Bottom of the lowest band, from local energies, in an oblique lattice with plane group p2

A particle in the infinite continuum has H = −∇² + V, where

V = 2 C₁ + 2.5 C₂
C₁ = cos x
C₂ = cos(2x − y)

The coordinates are the phases bᵢ·r of the cell's reciprocal basis, so ∇² = ∂x² + 0.5∂x∂y + 1.25∂y², with energies in units of ħ²b₁²/2m. Reciprocal vectors G = (h, j) have integer entries, and |G|² = h² + 0.5hj + 1.25j². Bound the least energy E₀, which is measured from V's mean.

Bounds are rounded outwards (lower ones down, upper ones up). Percentages come from the printed numbers.

Term by term, V ≥ v = −(2×1 + 2.5×1) = −4.5. To improve on E₀ ≥ −4.5, write H = (∇ + ∇S)†·(∇ + ∇S) + ε, with S real and periodic. Here ε = V + ∇²S − |∇S|² is the local energy of exp(−S). The first term is nonnegative and annihilates exp(−S), so min ε ≤ E₀ ≤ max ε (Barta).

Build S from C₁ and C₂. Each symmetrized wave C below has −∇²C = tC, so its coefficient in ∇Cᵢ·∇Cⱼ is that in CᵢCⱼ times (tᵢ + tⱼ − t)/2.

wave | t | size at most
C₁ | 1 | 1
C₂ | 4.25 | 1
C₃ = cos(x − y) | 1.75 | 1
C₄ = cos 2x | 4 | 1
C₅ = cos(3x − y) | 8.75 | 1
C₆ = cos(4x − 2y) | 17 | 1

C₁² = 1/2 + (1/2) C₄, so |∇C₁|² = 1/2 − (1/2) C₄
C₁C₂ = (1/2) C₃ + (1/2) C₅, so ∇C₁·∇C₂ = (7/8) C₃ − (7/8) C₅
C₂² = 1/2 + (1/2) C₆, so |∇C₂|² = 17/8 − (17/8) C₆

For S = s₁C₁ + s₂C₂, ε has mean −0.5 s₁² − 2.125 s₂², and its terms include C₁ times 2 − s₁ and C₂ times 2.5 − 4.25 s₂.

The coefficients 2 and 10/17 would make ∇²S cancel V. Tuned for a term-by-term estimate, S = 0.5 C₂ gives
ε = −0.53125 + 2 C₁ + 0.375 C₂ + 0.53125 C₆.
The waves add up to at most 2.907 in size, so E₀ ≥ −3.44.

Tuned for the true minimum, S = 0.56 C₁ + 0.36 C₂ gives
ε = −0.4322 + 1.44 C₁ + 0.97 C₂ − 0.3528 C₃ + 0.1568 C₄ + 0.3528 C₅ + 0.2754 C₆.
At (π, π), ε ≈ −2.41, and subdivision proves −2.55 ≤ ε ≤ 2.5 everywhere.

Since min ε is concave in S, it can be maximized numerically, and then proved by subdivision. The listed waves join S in order of their terms' sizes in the last ε above. The shortfall is measured from the upper end of −1.88758 ≤ E₀ ≤ −1.88757, which Ritz's method and a Schur complement give in 429 fully symmetric functions (the ground state is positive, so it has that symmetry).

waves in S | rounded coefficients of C₁, C₂ | E₀ ≥ | relative shortfall | time
C₁ and C₂ | 0.56, 0.36 | −2.544 | 35% | 26 ms
+ C₃, C₅ | 0.96, 0.32 | −2.177 | 15% | 54 ms
+ C₄, C₆ | 1.1, 0.29 | −2.089 | 11% | 66 ms
+ 6 more from the previous row's ε | 1.4, 0.30 | −1.954 | 3.5% | 0.1 s
+ 12 more from the previous row's ε | 1.5, 0.32 | −1.911 | 1.2% | 0.5 s
+ 24 more from the previous row's ε | 1.5, 0.33 | −1.8913 | 0.20% | 2.1 s

Add one wave to C₁ and C₂ and optimize again. C₃ with a rounded coefficient of −0.33 gives E₀ ≥ −2.230 (removing 48% of the shortfall), C₄ with 0.084 gives −2.459 (13%), C₅ with 0.066 gives −2.322 (34%) and C₆ with 0.022 gives −2.350 (30%).

Second-order perturbation theory gives −2²×(1/2)/1 − 2.5²×(1/2)/4.25 ≈ −2.735, which is provably too low, by about 45% of |E₀|.